A lower bound worked in full for H₂GeOH, (3e, 3o)

The model geometry is C1, with these bond lengths in Å: Ge–O 1.79; O–H1 0.96; Ge–H2 1.55; Ge–H3 1.56. Angles: H2–Ge–O 103°, H3–Ge–O 109°, H1–O–Ge 115°. Dihedrals: H2–Ge–O–H1 −169°, H3–Ge–O–H1 −51°. H is the Coulomb Hamiltonian of 3 electrons in the 3 natural orbitals of a doublet CASSCF/cc-pVDZ solution, with 20 inner orbitals kept full.

Orbitals (main atomic weights):
1: σ(Ge–H2); H2 1s 52%, Ge 4p 30%
2: on Ge; Ge 4p 66%, Ge 4s 20%
3: σ*(Ge–H2); H2 1s 41%, Ge 4p 38%

With E_pq = Σ_σ a†_pσ a_qσ, and leaving out the constant energy of the nuclei and inner orbitals, H = Σ h_pq E_pq + ½ Σ (pq|rs)(E_pq E_rs − δ_qr E_ps). The integrals below, rounded to whole millihartrees (mEh), define this finite model, whose lower bounds say nothing about the continuum. Those not related to them by permutation symmetry are zero.
h₁₁ = −1351, h₂₂ = −905, h₃₃ = −681, h₁₂ = −16, h₁₃ = 54, h₂₃ = 79
(11|11) = 541, (22|22) = 398, (33|33) = 550, (11|22) = 296, (11|33) = 523, (22|33) = 304
(12|12) = 27, (13|13) = 126, (23|23) = 28
(11|12) = 42, (11|13) = −87, (11|23) = −60, (12|13) = −39, (12|22) = −29, (12|23) = −6, (12|33) = 46, (13|22) = 27, (13|23) = 34, (13|33) = −109, (22|23) = 9, (23|33) = −58

Enclose its lowest doublet energy E by a trial state and a certificate short enough to check.

Energy bounds are rounded outwards (lower ones down, upper ones up), and floors on eigenvalues and the certificate's constant are rounded down. Gaps come from the printed energies.

The determinant Φ with occupations |210⟩ has E₀ = 2h₁₁ + h₂₂ + (11|11) + 2(11|22) − (12|12) = −2501. These orthogonal functions have its spin:
E₃₁²Φ/2, with coupling to Φ (13|13) = 126, lies −2h₁₁ + 2h₃₃ − (11|11) + (33|33) − 2(11|22) + 2(22|33) + (12|12) − (23|23) = 1364 above it
E₂₁E₃₁Φ, with coupling to Φ (12|13) = −39, lies −2h₁₁ + h₂₂ + h₃₃ − (11|11) + (22|22) − 2(11|22) + 2(22|33) + (12|12) − (23|23) = 988 above it
E₃₁E₃₂Φ, with coupling to Φ (13|23) = 34
On Φ and these, H − E₀ has the lower triangle [0; 126, 1364; −39, 30, 988; 34, −42, 6, 1258]. The coefficients 1, −0.09, 0.04, −0.03 give E ≤ −2501 − 14.5358/1.0106 ≤ −2515.38. Full CI, which is numerically exact, gives E ≤ −2515.456, so the correlation energy E₀ − E is 14.456 mEh.

On 3 electrons, H is a sum over pairs of K = (h + h′)/2 + v, where h and h′ act on the pair's two electrons and v is their repulsion. A doublet has on average 1.5 singlet and 1.5 triplet pairs. Each costs at least K's lowest eigenvalue for its spin (the D condition). The normalized pair 11 has 2×(−1351)/2 + 541 = −810.0, and 12 has (−1351 − 905)/2 + 296 ± 27. Here are K's blocks, as rounded lower triangles, each with a floor on its eigenvalues that was proved by exact elimination.
Singlet 11, 12, 13, 22, 23, 33: [−810.0; 48.1, −805.0; −84.9, −59.5, −367.0; 27.0, −52.3, −8.5, −507.0; −55.2, 48.0, 72.0, 68.6, −461.0; 126.0, 48.1, −116.0, 28.0, −26.2, −131.0] ≥ −884.1
Triplet 12, 13, 23: [−859.0; 18.5, −619.0; −60.0, 4.0, −517.0] ≥ −870.7
So E ≥ −1.5×884.1 − 1.5×870.7 = −2632.2, a gap of 808% of the correlation energy.

Holes give the Q condition. The full shell has the Fock elements F₁₁ = −1351 + 541 + 2×296 − 27 + 2×523 − 126 = 675, F₂₂ = −905 + 398 + 2×296 − 27 + 2×304 − 28 = 638, F₃₃ = −681 + 550 + 2×523 − 126 + 2×304 − 28 = 1369, F₁₂ = 55, F₁₃ = −82 and F₂₃ = −51, and the energy tr(h + F) = −255. Its 3 holes have −F for h and the same repulsion, and form 1.5 singlet and 1.5 triplet pairs.
Singlet 11, 12, 13, 22, 23, 33: [−134.0; 20.5, −333.5; −65.1, −73.5, −373.0; 27.0, −79.9, −8.5, −240.0; −55.2, 62.0, 52.5, 48.8, −671.5; 126.0, 48.1, −96.2, 28.0, −46.0, −819.0] ≥ −866.1
Triplet 12, 13, 23: [−387.5; 4.5, −625.0; −74.0, −15.5, −727.5] ≥ −744.7
So E ≥ −255 − 1.5×866.1 − 1.5×744.7 = −2671.2, a gap of 1077%.

Subtracting squares first does better. Let γ_pq = ⟨E_pq⟩ and Γ_pq,rs = Σ_στ ⟨a†_pσ a†_qτ a_sτ a_rσ⟩ = Γ_qp,sr = Γ_rs,pq in a real state, so that ⟨H⟩ = Σ h_pq γ_pq + ½ Σ (pr|qs) Γ_pq,rs. ‖B‖² is ⟨B†B⟩ summed over any spin components, P†_pq = a†_p↑a†_q↓ + a†_q↑a†_p↓ (one term if p = q), and σ_pq = a†_p σ a_q with Pauli's matrices.
s₁ = ‖P†₁₃ − 0.54P†₁₂ − 0.45P†₁₁ − 0.07P†₃₃‖² = 2.7906 − 1.4941γ₁₁ − 0.2916γ₂₂ − 1.0049γ₃₃ − 0.486γ₁₂ + 1.04γ₁₃ + 1.08γ₂₃ + 0.10125Γ₁₁,₁₁ + 0.2916Γ₁₂,₁₂ + 0.2916Γ₁₂,₂₁ + Γ₁₃,₁₃ + Γ₁₃,₃₁ + 0.00245Γ₃₃,₃₃ + 0.486Γ₁₁,₁₂ − 0.9Γ₁₁,₁₃ + 0.0315Γ₁₁,₃₃ − 1.08Γ₁₂,₁₃ − 1.08Γ₁₂,₃₁ + 0.0756Γ₁₂,₃₃ − 0.14Γ₁₃,₃₃
s₂ = ‖P†₁₁ + 0.11P†₁₂ + 0.1P†₃₃ − 0.05P†₂₃‖² = 1.0392 − 1.0121γ₁₁ − 0.0146γ₂₂ − 0.0125γ₃₃ − 0.22γ₁₂ + 0.011γ₁₃ + 0.01γ₂₃ + 0.5Γ₁₁,₁₁ + 0.0121Γ₁₂,₁₂ + 0.0121Γ₁₂,₂₁ + 0.0025Γ₂₃,₂₃ + 0.0025Γ₂₃,₃₂ + 0.005Γ₃₃,₃₃ + 0.22Γ₁₁,₁₂ − 0.1Γ₁₁,₂₃ + 0.1Γ₁₁,₃₃ − 0.011Γ₁₂,₂₃ − 0.011Γ₁₂,₃₂ + 0.022Γ₁₂,₃₃ − 0.01Γ₂₃,₃₃
s₃ = ‖σ₁₁ + 0.51σ₁₃ − 0.05σ₃₁ + 0.04σ₂₁‖² = 3.0123γ₁₁ + 0.7803γ₃₃ + 3.06γ₁₃ − 3Γ₁₁,₁₁ − 0.0032Γ₁₂,₁₂ − 0.0016Γ₁₂,₂₁ − 0.5252Γ₁₃,₁₃ − 0.2626Γ₁₃,₃₁ − 0.24Γ₁₁,₁₂ − 2.76Γ₁₁,₁₃ − 0.1224Γ₁₁,₂₃ + 0.153Γ₁₁,₃₃ + 0.008Γ₁₂,₁₃ + 0.004Γ₁₂,₃₁
s₄ = ‖P†₂₂ + 0.68P†₁₁ + 0.06P†₃₃‖² = 1.466 − 0.4624γ₁₁ − γ₂₂ − 0.0036γ₃₃ + 0.2312Γ₁₁,₁₁ + 0.5Γ₂₂,₂₂ + 0.0018Γ₃₃,₃₃ + 0.68Γ₁₁,₂₂ + 0.0408Γ₁₁,₃₃ + 0.06Γ₂₂,₃₃
s₅ = ‖σ₃₃ − 0.26σ₂₃‖² = 3.2028γ₃₃ − 0.1352Γ₂₃,₂₃ − 0.0676Γ₂₃,₃₂ − 3Γ₃₃,₃₃ + 1.56Γ₂₃,₃₃

In ⟨H⟩ − 60s₁ − 555.6s₂ − 54.1s₃ − 38.4s₄ − 43.5s₅, these coefficients change:
constant: −2.7906×60 − 1.0392×555.6 − 1.466×38.4 ≥ −801.11
γ₁₁: −1351 + 1.4941×60 + 1.0121×555.6 − 3.0123×54.1 + 0.4624×38.4 ≈ −844.24
γ₂₂: −905 + 0.2916×60 + 0.0146×555.6 + 38.4 ≈ −840.99
γ₃₃: −681 + 1.0049×60 + 0.0125×555.6 − 0.7803×54.1 + 0.0036×38.4 − 3.2028×43.5 ≈ −795.16
γ₁₂: −32 + 0.486×60 + 0.22×555.6 ≈ 119.39
γ₁₃: 108 − 1.04×60 − 0.011×555.6 − 3.06×54.1 ≈ −126.06
γ₂₃: 158 − 1.08×60 − 0.01×555.6 ≈ 87.64
Γ₁₁,₁₁: 270.5 − 0.10125×60 − 0.5×555.6 + 3×54.1 − 0.2312×38.4 ≈ 140.05
Γ₁₂,₁₂: 296 − 0.2916×60 − 0.0121×555.6 + 0.0032×54.1 ≈ 271.95
Γ₁₂,₂₁: 27 − 0.2916×60 − 0.0121×555.6 + 0.0016×54.1 ≈ 2.87
Γ₁₃,₁₃: 523 − 60 + 0.5252×54.1 ≈ 491.41
Γ₁₃,₃₁: 126 − 60 + 0.2626×54.1 ≈ 80.21
Γ₂₂,₂₂: 199 − 0.5×38.4 = 179.8
Γ₂₃,₂₃: 304 − 0.0025×555.6 + 0.1352×43.5 ≈ 308.49
Γ₂₃,₃₂: 28 − 0.0025×555.6 + 0.0676×43.5 ≈ 29.55
Γ₃₃,₃₃: 275 − 0.00245×60 − 0.005×555.6 − 0.0018×38.4 + 3×43.5 ≈ 402.51
Γ₁₁,₁₂: 84 − 0.486×60 − 0.22×555.6 + 0.24×54.1 ≈ −54.41
Γ₁₁,₁₃: −174 + 0.9×60 + 2.76×54.1 ≈ 29.32
Γ₁₁,₂₂: 27 − 0.68×38.4 ≈ 0.89
Γ₁₁,₂₃: −78 + 0.1×555.6 + 0.1224×54.1 ≈ −15.82
Γ₁₁,₃₃: 126 − 0.0315×60 − 0.1×555.6 − 0.153×54.1 − 0.0408×38.4 ≈ 58.71
Γ₁₂,₁₃: −120 + 1.08×60 − 0.008×54.1 ≈ −55.63
Γ₁₂,₂₃: −12 + 0.011×555.6 ≈ −5.89
Γ₁₂,₃₁: −78 + 1.08×60 − 0.004×54.1 ≈ −13.42
Γ₁₂,₃₂: 54 + 0.011×555.6 ≈ 60.11
Γ₁₂,₃₃: 68 − 0.0756×60 − 0.022×555.6 ≈ 51.24
Γ₁₃,₃₃: −218 + 0.14×60 = −209.6
Γ₂₂,₃₃: 28 − 0.06×38.4 ≈ 25.7
Γ₂₃,₃₃: −116 + 0.01×555.6 − 1.56×43.5 ≈ −178.3
Sharing each, unrounded, among its equal moments gives new integrals, and a new K.
Singlet 11, 12, 13, 22, 23, 33: [−564.15; 3.74, −567.79; −23.84, −12.61, −248.08; 0.89, 1.20, −8.49, −481.39; −11.19, −4.40, 109.85, 43.71, −480.03; 58.71, 36.23, −192.78, 25.70, −95.09, 9.85] ≥ −570.22
Triplet 12, 13, 23: [−573.53; 0.80, −408.49; −1.49, 41.85, −539.13] ≥ −573.66
So E ≥ −801.11 − 1.5×570.22 − 1.5×573.66 = −2516.93, a gap of 10%, and with the short trial state −2516.93 ≤ E ≤ −2515.38.

What each square buys, with the weights optimized afresh each time:
square | E ≥ with those up to it | E ≥ with all but it
s₁ | −2619.5 | −2526.3
s₂ | −2540.4 | −2581.6
s₃ | −2525.9 | −2539.1
s₄ | −2518.7 | −2525.3
s₅ | −2517.0 | −2518.7

A semidefinite program over all squares of aa, a†a† and a†a (DQG) certifies −2515.519 (a gap of 0.44%, in 0.02 s). Adding T1 and T2′, the sums of two squares of cubic operators whose three-electron terms cancel, gives −2515.457 (exact but for rounding).